The one-dimensional soft-Coulomb model of H₅⁺

Four electrons on a continuous line repel by w(r) = 1/√(r² + 0.25), in atomic units. Fixed nuclei of charges 1, 1, 1, 1 and 1 at x = −4.75, −3.25, −1.25, 1.75 and 4.75 attract each with v(x) = −1/√((x + 4.75)² + 0.25) − 1/√((x + 3.25)² + 0.25) − 1/√((x + 1.25)² + 0.25) − 1/√((x − 1.75)² + 0.25) − 1/√((x − 4.75)² + 0.25). E is the lowest singlet, and E′ the lowest triplet. Nuclear repulsion is not included.

Bounds, including those on v and orbital energies, are rounded outwards (lower ones down, upper ones up). Gaps come from the printed numbers.

Cutting the line at ±11 with Neumann conditions can only lower E, and v ≥ −0.533 outside. With one, two, three or four electrons out there, their repulsion dropped and the rest bounded as below, the energy is at least −6.763 − 0.533 = −7.296, −5.000 − 2 × 0.533 = −6.066, −2.867 − 3 × 0.533 = −4.466 or −4 × 0.533 = −2.132. So a lower bound for |x| < 11 holds on the whole line, up to −7.296.

At the nuclei, v(−4.75) = −2 − 1/√2.5 − 1/√12.5 − 1/√42.5 − 1/√90.5 = −3.174, v(−3.25) = −1/√2.5 − 2 − 1/√4.25 − 1/√25.25 − 1/√64.25 = −3.441, v(−1.25) = −1/√12.5 − 1/√4.25 − 2 − 1/√9.25 − 1/√36.25 = −3.263, v(1.75) = −1/√42.5 − 1/√25.25 − 1/√9.25 − 2 − 1/√9.25 = −3.010 and v(4.75) = −1/√90.5 − 1/√64.25 − 1/√36.25 − 1/√9.25 − 2 = −2.725. Inside the cuts, orbitals 1 to 5 have energies of at least −2.867, −2.466, −2.234, −1.939, −1.865. Dropping w gives E ≥ −2 × 2.867 − 2 × 2.466 = −10.666.

A preliminary trial state gives E ≤ −7.99. Bazley's inequality w ≥ P[P(w + c)⁻¹P]⁻¹P − c holds for any projection P and shift c > 0. If P keeps the orbital products with energy under the cutoff −7.99 + 6c, all others stay at or above −7.99, and a finite matrix gives the bound. Projected singly, the pairs in the orbitals (1,1,2,2), even or odd under exchange, would trade means for harmonic means:
pair | number | ⟨w⟩ | 1/⟨1/(w + 0.1)⟩ − 0.1
(1,1) even | 1 | 1.018 | 0.770
(1,2) odd | 3 | 0.681 − 0.229 ≈ 0.452 | 0.385
(1,2) even | 1 | 0.681 + 0.229 ≈ 0.910 | 0.632
(2,2) even | 1 | 0.804 | 0.497
First order is about −10.666 + 1.018 + 3 × 0.452 + 0.910 + 0.804 ≈ −6.578. The cutoff −7.39 keeps 250 singlets and gives −8.047. The best trial state's main configurations in the first eight orbitals have these uncertified weights.
orbitals | energy | in that matrix's lowest state | in the best trial state
(1,1,3,4) | −2 × 2.867 − 2.234 − 1.939 = −9.907 | 0.2565 | 0.2617
(1,1,2,4) | −2 × 2.867 − 2.466 − 1.939 = −10.139 | 0.1467 | 0.1302
(1,1,3,3) | −2 × 2.867 − 2 × 2.234 = −10.202 | 0.1233 | 0.1221
(1,1,3,5) | −2 × 2.867 − 2.234 − 1.865 = −9.833 | 0.1165 | 0.1181
(1,1,2,3) | −2 × 2.867 − 2.466 − 2.234 = −10.434 | 0.0969 | 0.0818
(1,1,2,5) | −2 × 2.867 − 2.466 − 1.865 = −10.065 | 0.0588 | 0.0532
(2,2,3,4) | −2 × 2.466 − 2.234 − 1.939 = −9.105 | 0.0233 | 0.0292
all others | – | 0.1780 | 0.2037

Rayleigh–Ritz with walls at ±11 gives upper bounds, and gaps are relative to w's effect, 2.64.
c | cutoff | Neumann states | lower | upper | gap | time
0.1 | −7.39 | 250 | −8.047 | −8.022 | 0.95% | 0.16 s
0.3 | −6.19 | 734 | −8.038 | −8.026 | 0.45% | 0.57 s
So −8.038 ≤ E ≤ −8.026. Removing electrons in turn (the least spin is lowest, by Lieb–Mattis) leaves H₅²⁺ in [−6.7608, −6.7574], costing 1.2652 to 1.2806, then H₅³⁺ in [−4.99951, −4.99948], costing 1.75789 to 1.76132, then H₅⁴⁺ in [−2.86678, −2.86677], costing 2.13270 to 2.13274.

The same method encloses the other state.
state | bound without w (inside the cuts) | main orbitals and weight | lower | upper | minus E
lowest triplet | −10.434 | (1,1,3,4), 34% | −8.018 | −8.006 | [0.008, 0.032]

Moving the five nuclei gives:
spacings | nuclear repulsion | that plus E | E′ − E (≥ 0 by Lieb–Mattis)
0.5, 1, 2, 2 | 5.1510 | [−5.391, −5.367] | [0.093, 0.160]
1, 1.5, 2.5, 2.5 | 3.6361 | [−5.425, −5.402] | [0.026, 0.075]
1.5, 2, 3, 3 | 2.8063 | [−5.232, −5.219] | [0.008, 0.032]
2, 2.5, 3.5, 3.5 | 2.2892 | [−5.0568, −5.0506] | [0, 0.0141]
3, 3.5, 4.5, 4.5 | 1.6777 | [−4.8465, −4.8451] | [0, 0.0027]
So along this path the total has a local minimum between (0.5, 1, 2, 2) and (1.5, 2, 3, 3).